Order of two Bloch levels at Γ in a tetragonal lattice with space group P4/mcc

A particle in the infinite continuum has H = −∇² + V, with

V = 0.3 C₁ + 0.3 C₂ − 0.3 C₃
C₁ = cos x + cos y
C₂ = cos x cos 2z + cos y cos 2z
C₃ = sin 2x sin y cos z − sin x sin 2y cos z

The coordinates are the phases bᵢ·r of the cell's reciprocal basis, so ∇² = ∂x² + ∂y² + 0.25∂z², with energies in units of ħ²b₁²/2m. Reciprocal vectors G = (h, j, l) have integer entries, and |G|² = h² + j² + 0.25l².

At Bloch vector k = (0, 0, 0), sector A is odd under (x, y, z) → (−x, y, z + π), (−y, −x, z + π) and (x, y, −z). Sector B is even under (−x, −y, −z), and odd under (−x, y, z + π) and (y, x, z + π). Bound their lowest levels, E_A and E_B, and Δ = E_B − E_A.

Bounds are rounded outwards (lower ones down, upper ones up). Percentages, and bounds on Δ for this V, come from the printed numbers.

Term by term V ≥ −(0.3×2 + 0.3×2 + 0.3×2) = −1.8, and subdividing the cell proves V ≥ v = −1.21.

Sector A has symmetrized waves of kinetic energy 0.25, 1.25, 2.25, …, of which ten are needed.

function | kinetic energy t | mean square
f₁ = sin z | 0.25 | 1/2
f₂ = cos x sin z + cos y sin z | 1.25 | 1/2
f₃ = cos x cos y sin z | 2.25 | 1/8
f₄ = sin 3z | 2.25 | 1/2
f₅ = cos x sin 3z + cos y sin 3z | 3.25 | 1/2
f₆ = cos 2x sin z + cos 2y sin z | 4.25 | 1/2
f₇ = cos x cos y sin 3z | 4.25 | 1/8
f₈ = sin 2x sin y sin 2z − sin x sin 2y sin 2z | 6 | 1/4
f₉ = cos 2x sin 3z + cos 2y sin 3z | 6.25 | 1/2
f₁₀ = sin 3x sin y sin 2z − sin x sin 3y sin 2z | 11 | 1/4

C₁f₁ = f₂
C₂f₁ = −(1/2) f₂ + (1/2) f₅
C₃f₁ = (1/2) f₈
Vf₁ = 0.15 f₂ + 0.15 f₅ − 0.15 f₈
C₁f₂ = f₁ + 2 f₃ + (1/2) f₆
C₂f₂ = −(1/2) f₁ − f₃ + (1/2) f₄ − (1/4) f₆ + f₇ + (1/4) f₉
C₃f₂ = (1/4) f₁₀
Vf₂ = 0.15 f₁ + 0.3 f₃ + 0.15 f₄ + 0.075 f₆ + 0.3 f₇ + 0.075 f₉ − 0.075 f₁₀

So f₁ has energy θ = 0.25, and squared couplings (after normalization) w₂ = 0.15² = 0.0225, w₅ = 0.15² = 0.0225 and w₈ = 0.15²/2 = 0.01125. Orthogonal to f₁ and f₂, H ≥ t + v ≥ 2.25 − 1.21 = 1.04. So E = 0.212 is a lower bound if the Schur complement of H − E on f₁ and f₂ is nonnegative. Each other function lowers that by at most the product of its couplings over t + v − E, which leaves 1/2 × [[a, b], [b, c]], with
a = 0.038 − 0.0225/1.828 − 0.01125/4.578 ≥ 0.0232
c = 1.038 − 0.045/0.828 − 0.028125/2.828 − 0.005625/4.828 − 0.0028125/9.578 ≥ 0.9722
b = 0.15
As a > 0 and ac ≥ b², E_A ≥ 0.212. From above, f₁ + u f₂ has energy (0.25 + 0.3 u + 1.25 u²)/(1 + u²), and u = −0.15 gives E_A ≤ 0.228.

Sector B starts at t = 0.25, 1.25, 2.25, …, of which twelve are needed.

function | t | mean square
g₁ = cos z | 0.25 | 1/2
g₂ = cos x cos z + cos y cos z | 1.25 | 1/2
g₃ = cos x cos y cos z | 2.25 | 1/8
g₄ = cos 3z | 2.25 | 1/2
g₅ = cos x cos 3z + cos y cos 3z | 3.25 | 1/2
g₆ = cos 2x cos z + cos 2y cos z | 4.25 | 1/2
g₇ = cos x cos y cos 3z | 4.25 | 1/8
g₈ = sin 2x sin y − sin x sin 2y | 5 | 1/2
g₉ = sin 2x sin y cos 2z − sin x sin 2y cos 2z | 6 | 1/4
g₁₀ = cos 2x cos 3z + cos 2y cos 3z | 6.25 | 1/2
g₁₁ = sin 3x sin y − sin x sin 3y | 10 | 1/2
g₁₂ = sin 3x sin y cos 2z − sin x sin 3y cos 2z | 11 | 1/4

C₁g₁ = g₂
C₂g₁ = (1/2) g₂ + (1/2) g₅
C₃g₁ = (1/2) g₈ + (1/2) g₉
Vg₁ = 0.45 g₂ + 0.15 g₅ − 0.15 g₈ − 0.15 g₉
C₁g₂ = g₁ + 2 g₃ + (1/2) g₆
C₂g₂ = (1/2) g₁ + g₃ + (1/2) g₄ + (1/4) g₆ + g₇ + (1/4) g₁₀
C₃g₂ = (1/4) g₁₁ + (1/4) g₁₂
Vg₂ = 0.45 g₁ + 0.9 g₃ + 0.15 g₄ + 0.225 g₆ + 0.3 g₇ + 0.075 g₁₀ − 0.075 g₁₁ − 0.075 g₁₂

Here θ = 0.25, and w₂ = 0.45² = 0.2025, w₅ = 0.15² = 0.0225, w₈ = 0.15² = 0.0225 and w₉ = 0.15²/2 = 0.01125. Keeping g₁ and g₂, with E = 0.023 below 2.25 − 1.21:
a = 0.227 − 0.0225/2.017 − 0.0225/3.767 − 0.01125/4.767 ≥ 0.2075
c = 1.227 − 0.225/1.017 − 0.073125/3.017 − 0.005625/5.017 − 0.005625/8.767 − 0.0028125/9.767 ≥ 0.9794
b = 0.45
As a > 0 and ac ≥ b², E_B ≥ 0.023. From above, g₁ + u g₂ has energy (0.25 + 0.9 u + 1.25 u²)/(1 + u²), and u = −0.38 gives E_B ≤ 0.078.

So far −0.205 ≤ Δ ≤ −0.134, which already puts B lower. Now let P project on a sector's n functions of least kinetic energy, listed above or not. Ritz's upper bound ignores the rest. Schur's lower bound keeps the couplings to them, but lowers V to −1.21 among them. Aronszajn's lowers W = V + 1.21 ≥ 0 to WP(PWP)⁻¹PW, and also bounds the second level, which Temple's inequality needs.

sector | n | Ritz (upper) | Schur | Aronszajn | Temple | (upper − best lower)/splitting | time
A | 1 | 0.25 | −0.05 | −0.03 | −0.57 | 164% | 4 ms
A | 4 | 0.228 | 0.211 | 0.212 | 0.191 | 9.4% | 4 ms
A | 9 | 0.21728 | 0.21715 | 0.21715 | 0.21656 | 0.076% | 4 ms
A | 20 | 0.217196 | 0.217174 | 0.217174 | 0.216986 | 0.013% | 5 ms
A | 44 | 0.21717698 | 0.21717686 | 0.21717686 | 0.21717492 | 7.0×10⁻⁵% | 8 ms
B | 1 | 0.25 | −0.33 | −0.23 | −0.39 | 281% | 4 ms
B | 4 | 0.064 | 0.039 | 0.041 | 0.005 | 13% | 4 ms
B | 9 | 0.0485 | 0.0460 | 0.0460 | 0.0376 | 1.5% | 4 ms
B | 22 | 0.046544 | 0.046456 | 0.046457 | 0.045790 | 0.051% | 5 ms
B | 50 | 0.04646589 | 0.04646555 | 0.04646555 | 0.04646032 | 0.00020% | 9 ms

Hence −0.17071143 ≤ Δ ≤ −0.17071097, and B is lower. Among all the levels at this k (uncertified), E_A is band 3 and E_B is band 2.

First-order perturbation theory gives Δ = 0, missing the splitting. Second order gives 0.25 − 0.0225/1 − 0.0225/3 − 0.01125/5.75 ≈ 0.21804 for A, which is provably too high, by about 0.51% of |Δ|. For B it gives 0.25 − 0.2025/1 − 0.0225/3 − 0.0225/4.75 − 0.01125/5.75 ≈ 0.03331, which is provably too low, by about 7.7% of |Δ|.

With λV in place of V, the two unrounded second-order sums predict Δ ≈ −0.1847 λ².

λ | predicted | certified Δ
−1 | −0.185 | [−0.171, −0.170]
0.25 | −0.0115 | [−0.0115, −0.0114]
0.5 | −0.0462 | [−0.0453, −0.0452]
1 | −0.185 | [−0.171, −0.170]
2 | −0.739 | [−0.568, −0.567]
4 | −2.96 | [−1.43, −1.42]